A one-dimensional cluster A₃BC with contact forces

The real line holds three bosons A of mass 1, one particle B of mass 2 and one particle C of mass 1. H = Σpᵢ²/2mᵢ + Σgᵢⱼδ(xᵢ − xⱼ) over ten pairs (ħ = 1), where g(AA) = −4, g(AB) = −3, g(AC) = −2 and g(BC) = −2. Is A₃BC stable, and where is the bottom E of its spectrum?

Decimal bounds, including those on the margin of stability, are rounded outwards (lower ones down, upper ones up). Percentages come from the printed bounds.

A pair of reduced mass μ has the cusp exp(−κ|x|), with κ = −μg: κ(AA) = 4 × 1/2 = 2, κ(AB) = 3 × 2/3 = 2, κ(AC) = 2 × 1/2 = 1 and κ(BC) = 2 × 2/3 = 4/3. So A₂ is bound at −½ × 2 × 4 = −4, AB is bound at −½ × 2 × 3 = −3, AC is bound at −½ × 1 × 2 = −1 and BC is bound at −½ × 4/3 × 2 = −4/3.

Hall–Post: the internal kinetic energy is the sum of the pairs' relative ones with weights (mᵢ + mⱼ)/6, and each weight divides that pair's energy. That gives E ≥ −3 × 4/(1/3) − 3 × 3/(1/2) − 3 × 1/(1/3) − (4/3)/(1/2) = −197/3 ≥ −65.6667.

Barta: E is at least the least Hψ/ψ of any positive ψ. The product ψ of the ten cusps cancels every δ, and decays in each gap at the rate a = Σκ of the pairs spanning it. With vᵢ = −∂ᵢ ln ψ/mᵢ, the ten orderings up to reflection have
ordering | a | v | Hψ/ψ = −Σ½mv² | probability
AAABC | 7, 10, 9, 13/3 | −7, −3, 1, 7/3, 13/3 | −133/3 | 0.1397
AAACB | 7, 10, 9, 22/3 | −7, −3, 1, 5/3, 11/3 | −133/3 | 0.0825
AABAC | 7, 10, 28/3, 13/3 | −7, −3, 1/3, 5, 13/3 | −51 | 0.1347
AABCA | 7, 10, 28/3, 7 | −7, −3, 1/3, 7/3, 7 | −169/3 | 0.0834
AACAB | 7, 10, 31/3, 22/3 | −7, −3, −1/3, 3, 11/3 | −47 | 0.0719
AACBA | 7, 10, 31/3, 7 | −7, −3, −1/3, 5/3, 7 | −169/3 | 0.0753
ABAAC | 7, 31/3, 28/3, 13/3 | −7, −5/3, 1, 5, 13/3 | −149/3 | 0.1304
ABACA | 7, 31/3, 28/3, 7 | −7, −5/3, 1, 7/3, 7 | −55 | 0.0807
ACAAB | 7, 28/3, 31/3, 22/3 | −7, −7/3, −1, 3, 11/3 | −137/3 | 0.0770
BAAAC | 22/3, 31/3, 28/3, 13/3 | −11/3, −3, 1, 5, 13/3 | −121/3 | 0.1244
The least value, in AABCA and AACBA, proves E ≥ −169/3 ≥ −56.3334. The probabilities go as 1/Πa, and averaging with their unrounded values gives E ≤ −48.4882.

The v need not be a gradient. Squaring ∂ᵢ + mᵢvᵢ proves E ≥ −max Σ½mv² whenever the separation speeds of two neighbours, before and after their exchange, add up to at least −2g: 8 for AA, 6 for AB, 4 for AC and 4 for BC. The optimum rounds to this, with v reversed and negated in mirror images.
ordering | v | Σ½mv²
AAABC | −7.24, −3.24, 0.76, 2.59, 4.55 | 48.80575
AAACB | −7.24, −3.24, 0.76, 1.88, 3.92 | 48.88
AABAC | −6.89, −2.89, 0.33, 4.5, 4.62 | 48.8182
AABCA | −6.71, −2.71, 0.39, 2.39, 6.27 | 48.8487
AACAB | −7.04, −3.04, −0.43, 2.45, 4.04 | 48.8169
AACBA | −6.75, −2.75, −0.23, 1.77, 6.18 | 48.81805
ABAAC | −6.55, −1.96, 0.82, 4.82, 4.81 | 48.8133
ABACA | −6.37, −1.86, 1.04, 2.52, 6.53 | 48.7845
ACAAB | −6.85, −2.74, −1.35, 2.65, 4.14 | 48.77715
BAAAC | −4.26, −2.85, 1.15, 5.15, 5.04 | 48.83215
In AABAC, for instance, AA has 2 × 4 = 8, AB has 3.22 + 2.78 = 6 with ABAAC, BA has 4.17 + 1.83 = 6 with AAABC and AC has 0.12 + 3.88 = 4 with AABCA. Hence E ≥ −48.88.

For an upper bound, let the rate in a gap depend freely on the two groups that it separates: a = 6.8 for A–A₂BC, 7.9 for B–A₃C, 4.7 for C–A₃B, 10 for A₂–ABC, 10.5 for AB–A₂C, 9.4 for AC–A₂B and 9.4 for BC–A₃.
ordering | probability, rounded to sum to 1 | v | Σ½mv² | contacts Σga
AAABC | 0.1345 | −6.8, −3.2, 0.6, 2.35, 4.7 | 44.99 | −27.2 − 40 − 28.2 − 9.4 = −104.8
AAACB | 0.0800 | −6.8, −3.2, 0.6, 1.5, 3.95 | 45.15 | −27.2 − 40 − 18.8 − 15.8 = −101.8
AABAC | 0.1345 | −6.8, −3.2, 0.3, 4.7, 4.7 | 50.42 | −27.2 − 30 − 28.2 − 9.4 = −94.8
AABCA | 0.0930 | −6.8, −3.2, 0.3, 2.6, 6.8 | 54.83 | −27.2 − 30 − 18.8 − 13.6 = −89.6
AACAB | 0.0716 | −6.8, −3.2, −0.5, 2.6, 3.95 | 47.35 | −27.2 − 20 − 21 − 23.7 = −91.9
AACBA | 0.0832 | −6.8, −3.2, −0.5, 1.85, 6.8 | 54.91 | −27.2 − 20 − 21 − 20.4 = −88.6
ABAAC | 0.1281 | −6.8, −1.85, 1.1, 4.7, 4.7 | 49.24 | −20.4 − 31.5 − 37.6 − 9.4 = −98.9
ABACA | 0.0886 | −6.8, −1.85, 1.1, 2.6, 6.8 | 53.65 | −20.4 − 31.5 − 18.8 − 13.6 = −84.3
ACAAB | 0.0762 | −6.8, −2.6, −1.1, 2.6, 3.95 | 46.09 | −13.6 − 18.8 − 42 − 23.7 = −98.1
BAAAC | 0.1103 | −3.95, −2.6, 1.1, 4.7, 4.7 | 41.68 | −23.7 − 42 − 37.6 − 9.4 = −112.7
The unrounded entries give E ≤ −48.6479, and sums of 3, 8 and 24 such functions, with identical particles told apart and then symmetrized, give −48.6793, −48.7137 and −48.7221 (2.2 s).

Against E ≤ −48.7221, relative gaps are 35% for Hall–Post, 16% for Barta and 0.20% for the unrounded v, whose bound is −48.8188 (30 ms). Uncertified, the optimum's multipliers (and the trial state) give probability 0.138 (0.136) to AABAC, 0.129 (0.132) to AAABC and 0.129 (0.129) to ABAAC, the trial state's three likeliest orderings, while ⟨δ⟩ is 3.51 (3.49) for AA, 3.72 (3.72) for AB, 2.70 (2.70) for AC and 2.94 (2.98) for BC.

The same bound on the fragments gives thresholds of at least −35.2175 for C + A₃B, at least −23.5938 for B + A₃C, at least −21.3889 for A + A₂BC, −52/3 for BC + A₃, at least −14.4096 for AC + A₂B, at least −10.8883 for A₂ + ABC and at least −10.5327 for AB + A₂C. So A₃BC is stable, by at least 13.5046, or about 28% of |E|.